Model of an ion on its second red and first blue sidebands: second level of a sector

A doublet (σz = ±1, σ₊ = σ₋† = |↑⟩⟨↓|) couples to an untruncated oscillator a. In units of a's quantum,
H = a†a + 2.5σz + 0.4(a²σ₊ + a†²σ₋) + 1.5(a†σ₊ + aσ₋).
Enclose the second-lowest eigenvalue E among the states that H connects to |0,↓⟩ (no quanta).

Bounds are rounded outwards (lower ones down, upper ones up). Gaps and percentage errors come from the printed numbers.

a²σ₊ annihilates |0,↓⟩, and a†σ₊ and a†²σ₋ alternately generate |0,↓⟩, |1,↑⟩, |3,↓⟩, |4,↑⟩, |6,↓⟩, …. In this chain d(n) = ⟨n|H|n⟩ and β(n) = ⟨n−1|H|n⟩², counting sites from 0.
|3j,↓⟩: d(2j) = 3j − 2.5, β(2j) = 0.16(3j)(3j−1).
|3j+1,↑⟩: d(2j+1) = (3j+1) + 2.5 = 3j + 3.5, β(2j+1) = 2.25(3j+1).
Thus d = −2.5, 3.5, 0.5, 6.5, 3.5, 9.5, 6.5, 12.5, … and β = 0, 2.25, 0.96, 9, 4.8, 15.75, 11.52, 22.5, ….

For any weight q > 0, a link can lower the energy by at most qψ(n)² + (β/q)ψ(n−1)², by a completed square. So H ≥ diag R, with R(n) = d(n) − q(n) − β(n+1)/q(n+1) and q(0) = 0. For the tail, q(2j) = 0.5(3j) and q(2j+1) = 0.5(3j+1) give
R(2j) = 3j − 2.5 − 0.5(3j) − 4.5 = 1.5j − 7,
R(2j+1) = 3j + 3.5 − 0.5(3j+1) − 0.32(3j+2) = 0.54j + 2.36.
Beyond site 9, R(n) ≥ R(10) = 0.5 ≥ x = −1.161, so there the pivots of H − x, eliminated inwards by p(n) = d(n) − x − β(n+1)/p(n+1), are at least q(n). From q(10) = 7.5, rounding down:
p(9): 16.661 − 33.6/7.5 → 12.181
p(8): 10.661 − 29.25/12.181 → 8.259
p(7): 13.661 − 21.12/8.259 → 11.103
p(6): 7.661 − 22.5/11.103 → 5.634
p(5): 10.661 − 11.52/5.634 → 8.616
p(4): 4.661 − 15.75/8.616 → 2.833
p(3): 7.661 − 4.8/2.833 → 5.966
p(2): 1.661 − 9/5.966 → 0.152
p(1): 4.661 − 0.96/0.152 → −1.655
p(0): −1.339 + 2.25/1.655 → 0.02
With one negative pivot, Sylvester's law of inertia allows at most one level below x, so E ≥ −1.161.

Cutting the chain after site 9 can only raise each level (Ritz). At x = −1.159, rounding up:
p(9): 16.659 → 16.659
p(8): 10.659 − 29.25/16.659 → 8.904
p(7): 13.659 − 21.12/8.904 → 11.288
p(6): 7.659 − 22.5/11.288 → 5.666
p(5): 10.659 − 11.52/5.666 → 8.626
p(4): 4.659 − 15.75/8.626 → 2.834
p(3): 7.659 − 4.8/2.834 → 5.966
p(2): 1.659 − 9/5.966 → 0.151
p(1): 4.659 − 0.96/0.151 → −1.698
p(0): −1.341 + 2.25/1.698 → −0.015
Two are negative, so E < −1.159.

Likewise, with more digits and enough sites to converge, for levels 1 to 3:
level | uncoupled | lower | upper
1 | −2.5 | −2.8775 | −2.8774
2 | 0.5 | −1.1601 | −1.1600
3 | 3.5 | 0.5324 | 0.5325
Levels 2 and 3 stay at least 1.69 apart.

Levels 1 to 3 have the mean spacing D ≈ 1.70. Each row is a separate certificate, whose pivots keep more digits than the worked ones.
last site kept | lower (pivots) | upper (chain cut there) | gap/D | time
1 | −5.50 (tail) | 3.86 | 5.5 | 3 ms
3 | −4.00 (tail) | −0.88 | 1.8 | 3 ms
5 | −2.50 (tail) | −1.12 | 0.81 | 3 ms
8 | −1.1616 | −1.1594 | 0.0013 | 3 ms
11 | −1.160058 | −1.160046 | 7.1e-6 | 3 ms
14 | −1.160052654 | −1.160052589 | 3.8e-8 | 3 ms
(tail): set by the least R further out.

The uncertified eigenvector's largest weights are 66% on |3,↓⟩, 17% on |4,↑⟩ and 10% on |6,↓⟩, with ⟨a†a⟩ ≈ 3.52 and ⟨σz⟩ ≈ −0.587. Second-order perturbation theory about site 2 gives 0.5 − 0.96/3 − 9/6 ≈ −1.320, which is too low by 9.4% of D.